A lower bound on the ³S energy of Mn²³⁺, starting from three moments of the distance between electrons

In Mn²³⁺, N = 2 electrons move around a fixed nucleus of charge Z = 25. In atomic units their nonrelativistic Hamiltonian is H = h₁ + h₂ + 1/r₁₂, with h = −½∇² − Z/r. We bound E, the lowest energy with total spin S = 1, orbital angular momentum L = 0 and even parity, in the continuum and not just in a basis set. H conserves those and the z components of S and L, so we fix them all. States and levels of H always mean those of this sector. Working is shown rounded, but the final bounds have been verified in interval arithmetic from the exact integrals. Bounds on E are rounded outwards, and the windows between them come from the printed numbers. Some other working uses unrounded values, so its last digits may not match, and a number printed as zero may only be small.

Shells and pairs
The levels of h are −Z²/2n², which is −312.5 for the K shell (1s) and −78.125 for the L shell (2s and 2p). Call everything orthogonal to them external, or X. There h ≥ −Z²/18 = −34.722. All the spins are parallel, so the K shell holds at most one electron. The lowest occupation of the shells is KL, with a one-electron energy of −(5/8)Z² = −390.625. Its only ³S term comes from the configuration 1s 2s.

The mean of any function of r₁₂ in a pair state is a combination of the direct and exchange radial integrals F^k and G^k of its k-th Legendre component. For Z = 1 these are:
integral | r₁₂ | 1/r₁₂ | 1/r₁₂²
F⁰(1s,2s) | 1007/162 | 17/81 | 0.09007
G⁰(1s,2s) | −896/19683 | 16/729 | 512/10935

They scale as 1/Z, Z and Z². Here are the pair states at Z = 25, with the mean number of pairs that the ³S term has in each.
pair | number | integrals | ⟨r₁₂⟩ | ⟨1/r₁₂⟩ | ⟨1/r₁₂²⟩
1s2s ³S | 1 | F⁰ − G⁰ | 0.2505 | 4.698 | 27.03

The upper bound
Summed over the pairs, the repulsion is 4.698, so the hydrogenic state has the energy −385.927. With Z − q in place of Z in its orbitals, it has −(5/8)(Z² − q²) + 0.1879(Z − q). That is least at q = 0.150, and gives E ≤ −385.940. Hydrogenic orbitals with the separate charges 25 for 1s and 24.6 for 2s, made orthogonal in order of n, give E ≤ −385.966.

A first lower bound
Bazley's inequality says that 1/r₁₂ ≥ Π(Π r₁₂ Π)⁻¹Π for any projector Π on pair states. Take Π to project on the KL pair states. The resulting Hamiltonian conserves the occupation of the shells. A pair within Π keeps a repulsion of 1/⟨r₁₂⟩. All other pairs keep nothing.

In KL the repulsion kept is 3.993, which gives an energy of −386.632. Each other occupation that occurs in the sector has a floor under its energy.
occupation | floor
KX | −347.222
LX | −112.847
X² | −69.444
Every floor is higher, so E ≥ −386.633.

Spending the spare energy
The other occupations have energy to spare, and we can trade it for more repulsion in the lowest one. Write V = 1/r₁₂, W = Π(Π r₁₂ Π)⁻¹Π and Q = 1 − Π. Bazley's inequality loses Δ = ΠVΠ − W. For any operator Y, expanding (1 − r₁₂Y)†V(1 − r₁₂Y) ≥ 0 gives V ≥ Y + Y† − Y†r₁₂Y. With Y = (1 − τ)W + τVΠ, that is V ≥ ΠVΠ − (1 − τ)²Δ + τ(QVΠ + ΠVQ). The last term takes the pair out of Π, and we remove it by completing a square with any κ > 0:
V ≥ ΠVΠ − (1 − τ)²Δ − τ²σ²/κ − κQ, where σ² = ΠV²Π − (ΠVΠ)².
The best τ is Δκ/(Δκ + σ²), which recovers τΔ. In return, a pair that is outside Π now attracts with strength κ.

For example, 1s2s ³S has Δ = 4.698 − 1/0.2505 = 0.706 and σ² = 27.03 − 4.698² = 4.95. For small κ a class of pairs recovers about κΔ²/σ². Q can be divided as well. Let a pair with both electrons external pay κ′ in place of κ. If σ′² is the share of σ² that comes from such states, then σ²/κ becomes (σ² − σ′²)/κ + σ′²/κ′. Finding σ′² takes further exact integrals, beyond the three moments. Summed over the pairs:
pairs | Δ | σ² | σ′² | Δ²/σ²
KL | 0.706 | 4.95 | 0.618 | 0.10

Each other occupation pays for every pair whose removal leaves the same shells as removing a pair from KL. Its spare energy, the height of its floor above −386.632, has to cover both that payment and the gain in the bound.
occupation | spare energy | payment
KX | 39.41 | κ
LX | 273.8 | κ
X² | 317.2 | κ′

We optimize the prices in several forms, to two digits, and note which occupation has the least left over.
form | κ | κ′ | least left over | gain
all equal | 38 | 38 | KX | 0.596
all free | 38 | 310 | KX | 0.606

The proof
KL pairs: σ²/κ is 4.34/38 + 0.618/310 = 0.116, so take τ = 0.86 ≈ 0.706/(0.706 + 0.116). The loss is 0.14²·0.706 + 0.86²·0.116 = 0.0997.
So KL keeps a repulsion of 4.698 − 0.100 = 4.598, for an energy of −386.027. After paying, the lowest other floors are −347.222 − 38 = −385.222 for KX, −69.444 − 310 = −379.444 for X² and −112.847 − 38 = −150.847 for LX.

Result
−386.027 ≤ E ≤ −385.966. The window of 0.061 is 1.3% of the hydrogenic state's repulsion, where Bazley's inequality alone left 0.667.